Temple's bound for He₂H₃⁶⁺ as a piece of the face-centred cubic lattice

Nuclei 1–5, of charges 2, 1, 2, 1, 1, are fixed at (0,0,1), (1,0,0), (2,0,1), (3,1,1) and (4,1,0), in units of 2/√2. An electron in ℝ³, at distances r₁, …, r₅ from them, has H = −½Δ − 2/r₁ − 1/r₂ − 2/r₃ − 1/r₄ − 1/r₅ in atomic units. We enclose its ground energy E from a trial function's mean ⟨H⟩ and variance σ².

Bounds are rounded outwards (lower ones down, upper ones up), and gaps come from the printed numbers. Each basis's ⟨H⟩ and Eckart's numerator are rounded up, and ρ and Eckart's denominator down.

The point group is C₁, and no two sites are equivalent. The distances, which the sums use unrounded, are
site | to 1 | to 2 | to 3 | to 4 | to 5 | others' charge/distance, summed | ⟨H⟩ in its 1s orbital
1 | 0 | 2 | 2.83 | 4.47 | 6 | 1.60 | −3.60
2 | 2 | 0 | 2 | 3.46 | 4.47 | 2.51 | −2.90
3 | 2.83 | 2 | 0 | 2 | 3.46 | 2.00 | −3.99
4 | 4.47 | 3.46 | 2 | 0 | 2 | 2.24 | −2.65
5 | 6 | 4.47 | 3.46 | 2 | 0 | 1.63 | −2.10

If ρ is at most the next level, then ⟨(H−E)(H−ρ)⟩ ≥ 0, so E ≥ ⟨H⟩ − σ²/(ρ − ⟨H⟩) once ⟨H⟩ < ρ. Birman–Schwinger with N Sturmian shells on each of the 5 sites and a bounded tail certifies these floors under the first three levels:
N | lowest | second | third | time
2 | −6.73 | −6.73 | −4.55 | 20 ms
4 | −4.67 | −4.59 | −3.13 | 40 ms
6 | −4.22 | −4.01 | −2.88 | 0.2 s
8 | −4.11 | −3.81 | −2.81 | 1.6 s
9 | −4.086 | −3.753 | −2.788 | 3.0 s
So take ρ = −3.76.

As a first trial function u, add up
e^(−3r₁²);
3e^(−0.4r₃²) + 10e^(−3r₃²).
With T = −½Δ and V = T − H, normalized u has ⟨T⟩ = 1.670, ⟨V⟩ = 5.546, ‖Tu‖² = 8.85, 2⟨Tu,Vu⟩ = 30.34 and ⟨V²⟩ = 41.32. So ⟨H⟩ is in [−3.877, −3.876] and σ² = ‖Hu‖² − ⟨H⟩² ≈ 8.85 − 30.34 + 41.32 − 15.02, from unrounded integrals, is at most 4.81, which gives E ≥ −3.877 − 4.81/0.116 ≥ −45.4.

Now give each site Gaussians with exponents 0.08×2.5ʲ, j = 0–31 for s, 1–10 for p, 1–6 for d and 2–4 for f; the interval integrals take 7.6 s. Temple uses the Ritz vector, and Lehmann's bound is Temple's maximized over the basis, which grows in j or in angular momentum, whichever gives the smaller σ². The split is the percentage of σ² within 0.06 of a site, from 0.06 to 0.6, and beyond 0.6 (uncertified).
basis | size | ⟨H⟩ | σ² ≤ | split | Temple | Lehmann | its gap/(−E)
s, j≤3 | 20 | −3.802 | 3.71 | 36/54/10 | −92.14 | −88.68 | 2108%
s, j≤6 | 35 | −4.004 | 3.05 | 85/14/1 | −16.51 | −14.53 | 261%
s, j≤10 | 55 | −4.010 | 0.654 | 93/2/5 | −6.63 | −6.42 | 60%
s, j≤15 | 80 | −4.010 | 0.106 | 61/6/33 | −4.44 | −4.42 | 10%
s, j≤20 | 105 | −4.010 | 0.0473 | 14/13/73 | −4.20 | −4.19 | 4.5%
sp, j≤20 | 255 | −4.0252 | 0.0129 | 52/6/42 | −4.074 | −4.070 | 1.1%
sp, j≤25 | 280 | −4.0252 | 0.00701 | 11/11/78 | −4.052 | −4.049 | 0.59%
spd, j≤25 | 430 | −4.02627 | 0.00144 | 48/8/44 | −4.0317 | −4.0310 | 0.12%
spdf, j≤25 | 535 | −4.02634 | 0.000752 | 87/3/10 | −4.0292 | −4.0291 | 0.069%
spdf, j≤31 | 565 | −4.026344 | 0.000148 | 33/13/54 | −4.02690 | −4.02681 | 0.012%
In the last row Temple's bound is 0.000148/0.266 ≈ 0.00056 under ⟨H⟩, and beats the Sturmian floor −4.086.

Raising the top exponent from 763 to 74506 divides σ² by 6.2 and lifts Temple's bound by 2.2, while the unrounded ⟨H⟩ moves by 3×10⁻⁵. A missing cusp costs variance in proportion to (charge × ψ)² at the site. The best ψ has |ψ| = 0.21 at {1}, |ψ| = 0.12 at {2}, |ψ| = 1.5 at {3}, |ψ| = 0.072 at {4} and |ψ| = 0.0044 at {5}, which, counting every site, predicts shares of 2%, <1%, 98%, <1% and <1%; within 0.06 of the sites, the row s, j≤10 has 1%, <1%, 98%, <1% and <1%.

Leaving out some of the 565 functions moves the two unrounded bounds as follows:
left out | ⟨H⟩ rises by | Lehmann falls by
j>10 | 3.0×10⁻⁵ | 2.0
exponents up to 0.2 | 5.1×10⁻⁵ | 0.00083
p | 0.0027 | 0.047
d | 0.00076 | 0.014
f | 6.5×10⁻⁵ | 0.0019
those on {1} | 0.0043 | 0.0056
those on {2} | 0.0015 | 0.032
those on {3} | 0.32 | no bound is left
those on {4} | 0.00056 | 0.016
those on {5} | 2.6×10⁻⁶ | 8.5×10⁻⁵

The second level's floor from N = 4, −4.59, is under E itself and can't serve as ρ. With ρ = −4.01 from N = 6, Temple's last gap would be 0.0091 in place of 0.00056. Lehmann's method with two levels under ρ = −2.79 gives E ≥ −4.02645. Its floor for the second level, with the second Ritz value, puts that level in [−3.63101, −3.63084], which is [0.39533, 0.39561] above E. By Eckart's inequality, at most (⟨H⟩ − E)/(ρ − E) ≤ 0.00011/0.266 ≤ 0.00042 of the last Ritz vector's squared norm lies outside the true state. Altogether −4.02645 ≤ E ≤ −4.026344.